A renormalized lower bound for a spin-½ chain with XX and Z terms

Each site n ∈ ℤ has a spin ½, with Pauli matrices Xₙ, Yₙ, Zₙ, and

H = Σₙ [XₙXₙ₊₁ − 2 Zₙ].

Bound the ground-state energy per site, e, by consistent marginals that a matrix-product tensor compresses.

Bounds are rounded outwards (lower ones down, upper ones up). Gaps come from the printed numbers.

Take the matrix-product state with A(↑) = [[3, 0], [0, −1]] and A(↓) = [[0, 1], [−1, 0]]. On the entries 11, 12, 22 of a symmetric M, its transfer map M → ΣAMAᵀ is [[9, 0, 1], [0, −4, 0], [1, 0, 1]], with leading eigenvalue 5 + √17 ≈ 9.12. Contracting with the fixed point [[0.890, 0], [0, 0.110]] (shown rounded) on both sides gives ⟨XₙXₙ₊₁⟩ = −0.2309 and ⟨Zₙ⟩ = 0.9468, so e ≤ −2.1245. Bond dimension χ = 8 gives e ≤ −2.127088. The best product state found has −2.000000, which puts the correlation energy at about 0.127088. Gaps to −2.127088, in brackets below, are fractions of that.

Minimizing the energy over density matrices of a window whose left and right marginals agree gives e ≥ −2.237 on 2 sites (86%), −2.155 on 3 (22%), −2.1358 on 4 (6.9%), −2.1302 on 5 (2.4%), −2.1283 on 6 (0.95%), −2.12754 on 7 (0.36%) and −2.12728 on 8 (0.15%), the last in 20 s.

Beyond six sites, keep only ω = (1⊗W⊗1)ρ(1⊗W⊗1)ᵀ, of side 4χ², where W sends the inner spins to the product of their matrices: ↑↑ → [[9, 0], [0, 1]], ↑↓ → [[0, 3], [1, 0]], ↓↑ → [[0, −1], [−3, 0]], ↓↓ → [[−1, 0], [0, −1]], and so on. If R and L multiply in one more spin's matrix on the right and on the left, the next length's ω′ ⪰ 0 has tr_right ω′ = (1⊗R)ω(1⊗R)ᵀ and tr_left ω′ = (L⊗1)ω(L⊗1)ᵀ. The state is also averaged over the rotation by π about z, which the six-site ρ must respect. The true state meets all these conditions whatever the tensor, so each entry below is a lower bound on e. A column ends when it stalls, closes the gap or grows costly.

sites | side of ρ | the tensor above | a χ = 3 tensor with energy −2.127087 | a χ = 4 tensor with energy −2.127088
8 | 256 | −2.12728 (0.15%), 0.2 s | −2.12728 (0.15%), 0.6 s | −2.12728 (0.15%), 4 s
12 | 4096 | −2.127105 (0.013%), 0.4 s | −2.127096 (0.0063%), 2 s | −2.127096 (0.0063%), 15 s
16 | 65536 | −2.127101 (0.010%), 0.6 s | −2.127090 (0.0016%), 3 s | −2.127091 (0.0024%), 22 s
24 | 2²⁴ | −2.127101 (0.010%), 0.9 s | not run | not run

Compression leaves a gap of 0.000002 at best in this table, 96 times smaller than the 0.000192 of eight full sites. A random χ = 2 tensor gives −2.127106 (0.014%) on 12 sites. Altogether −2.127090 ≤ e ≤ −2.127088. The lower bound comes from the table's entry for 16 sites and χ = 3, and the upper from the state with χ = 8, by separate certificates that are not printed.

uncertified mean | optimum on 16 sites, χ = 3 | a trial state of large χ
XₙXₙ₊₁ | −0.2587 | −0.2587
Zₙ | 0.9342 | 0.9342